Rabi-coupled bosons on the chain of linked triangles at filling 1

Each site of the infinite chain of linked triangles (each triangle has a base AA and a tip B, and a link joins each base to the next) holds any number of bosons a and b, with n = n_a + n_b. An A site (2/3 of all) has 1 tip bond, 1 base bond and 1 link bond, and a B site has 2 tip bonds.
H = −Σ_tip K_ij − 2 Σ_base K_ij − ¼ Σ_link K_ij + Σ u_i, with K_ij = a_i†a_j + b_i†b_j + h.c. and u = (3/2)n_a(n_a − 1) + (3/2)n_b(n_b − 1) − (3/2)n_a n_b − (2/3)(a†b + b†a).
Bound e, the lowest energy per site at mean density ⟨n⟩ = 1.

Bounds and percentage ranges are rounded outwards (lower ends down, upper ends up), and the tail's coefficients down. Gaps and other percentages come from the printed numbers.

Anderson's bound writes H as a sum of overlapping cluster Hamiltonians h, each at least its lowest level. A chemical potential handles the density: replacing u by v = u + 3.3n shifts e by 3.3. Each h conserves N = Σ n, so small N can be diagonalized (levels at or near the minimum are rounded down, to certified floors). For the tail of large N, h is bounded by a sum of one-site floors, since ±K_ij ≤ n_i + n_j, and minimizing over the composition, with a†b + b†a ≤ n, gives u ≥ (3/8)n² − (13/6)n.
A tip bond, from A to B, has h = −K₁₂ + (4/13)v₁ + ½v₂. For N = 0…3 the lowest levels are 0, 0.032, 0.025, 0.177, and none is below 0.405 from there to N = 7. For whole n the floor is (3/26)n² − (127/195)n ≥ 0.6n − 263/78 on A and 0.1875n² − (13/30)n ≥ 0.6n − 1.4125 on B, so h ≥ 0.6N − 4.7843, which is at least 0.0157 from N = 8 on.
A base bond has h = −2K₁₂ + (8/13)(v₁ + v₂). For N = 0…7 the lowest levels are 0, −0.379, −0.815, −0.99, −1.0389, −0.856, −0.49, 0.098, and none is below 0.889 from there to N = 10. For whole n the floor is (3/13)n² − (254/195)n ≥ n − 224/39 on each end, so h ≥ N − 448/39, which is at least −0.4872 from N = 11 on.
A link bond has 1/8 times the h of a base bond.
So e ≥ −3.3 + 2/3 × 0 + 1/3 × (−1.0389) + 1/3 × (−0.1299) ≥ −3.690.

Trial states bound e from above. The best Gutzwiller product of one-site states that was found has probabilities P(0), P(1), … ≈ 0.281, 0.379, 0.239, 0.082, 0.017, 0.002, <0.001, … with |⟨a⟩| = 0.75 and |⟨b⟩| = 0.75 on A, and 0.522, 0.347, 0.110, 0.019, 0.002, <0.001, … with |⟨a⟩| = 0.55 and |⟨b⟩| = 0.55 on B. From its unrounded amplitudes, on-site energy −0.605 and hopping −2.816 give e ≤ −3.421. Products of clusters of 2 and 1 sites, holding all the base bonds, give −3.451. Matrix-product states of bond dimension 2, 4 and 8 give −3.456, −3.492 and −3.495.

In the table, a cluster's bonds first have equal weights within a class, each with its share of its ends. Then each u, n and bond gets its own weight. The chemical potential is optimized for every entry. Sectors up to the listed N (lower for a row's smaller clusters) are certified one by one, on symmetric states, which hold the lowest level by Perron–Frobenius. An asterisk means that the tail's floor is reached, so a higher N could do better. Gaps from the reweighted bounds to −3.495 are relative to T = 2.85, the size of the hopping energy in the matrix-product state.
clusters | sites | N ≤ | states in the largest sector | e ≥ (equal) | e ≥ (reweighted) | gap | seconds
bonds | 2, 2, 2 | 18 | 1330 | −3.688 | −3.600* | 3.7% | 2
pairs of adjacent bonds of one class + base bonds + link bonds | 3, 2, 2 | 17 | 13332 | −3.685 | −3.576 | 2.8% | 4
triangles + link bonds | 3, 2 | 17 | 13332 | −3.554 | −3.551 | 2.0% | 4

Once averaged over the lattice's symmetries, a state has the same ⟨n⟩, ⟨u⟩ and ⟨K⟩ throughout each class, and reweighting exploits that. The optimum of the equally weighted triangles + link bonds has these uncertified averages:
part | averages | its best share of the class's u or K
α: 2 A sites of degree 2 | ⟨n⟩ = 1.18, ⟨u⟩ = −0.80 | 0.94
β: 1 B site of degree 2 | ⟨n⟩ = 0.59, ⟨u⟩ = −0.40 | 1.00
2 tip bonds α–β | ⟨K⟩ = 1.64 | 1.00
1 base bond α–α | ⟨K⟩ = 2.32 | 1.00
γ: 2 A sites of degree 1 | ⟨n⟩ = 1.50, ⟨u⟩ = −0.96 | 0.06
1 link bond γ–γ | ⟨K⟩ = 2.95 | 1.00
After reweighting, ⟨u⟩ = −0.81 on A sites, ⟨u⟩ = −0.40 on B sites, ⟨K⟩ = 1.65 on tip bonds, ⟨K⟩ = 2.36 on base bonds and ⟨K⟩ = 2.39 on link bonds. Leaving the weights of n or of u unoptimized gives −3.552 or −3.552. With all weights free, also making equivalent sites agree on every P(n) up to n = 4 adds nothing visible. Thus −3.551 ≤ e ≤ −3.495, and the Gutzwiller bound is too high by 2.5% to 4.6% of T.

With the hopping scaled by s, using reweighted bonds:
s | e ≥ | Gutzwiller e ≤
1/4 | −1.473 | −1.381
1/2 | −2.167 | −2.037
3/4 | −2.880 | −2.722
5/4 | −4.324 (limited by the tail) | −4.129
3/2 | −5.051 (limited by the tail) | −4.842
2 | −6.507 | −6.278
As e is concave in s, the true hopping energy at s = 1 is at least (−6.507 + 3.495)/1 = −3.012 and at most (−3.495 + 1.473)/0.75 = −2.696.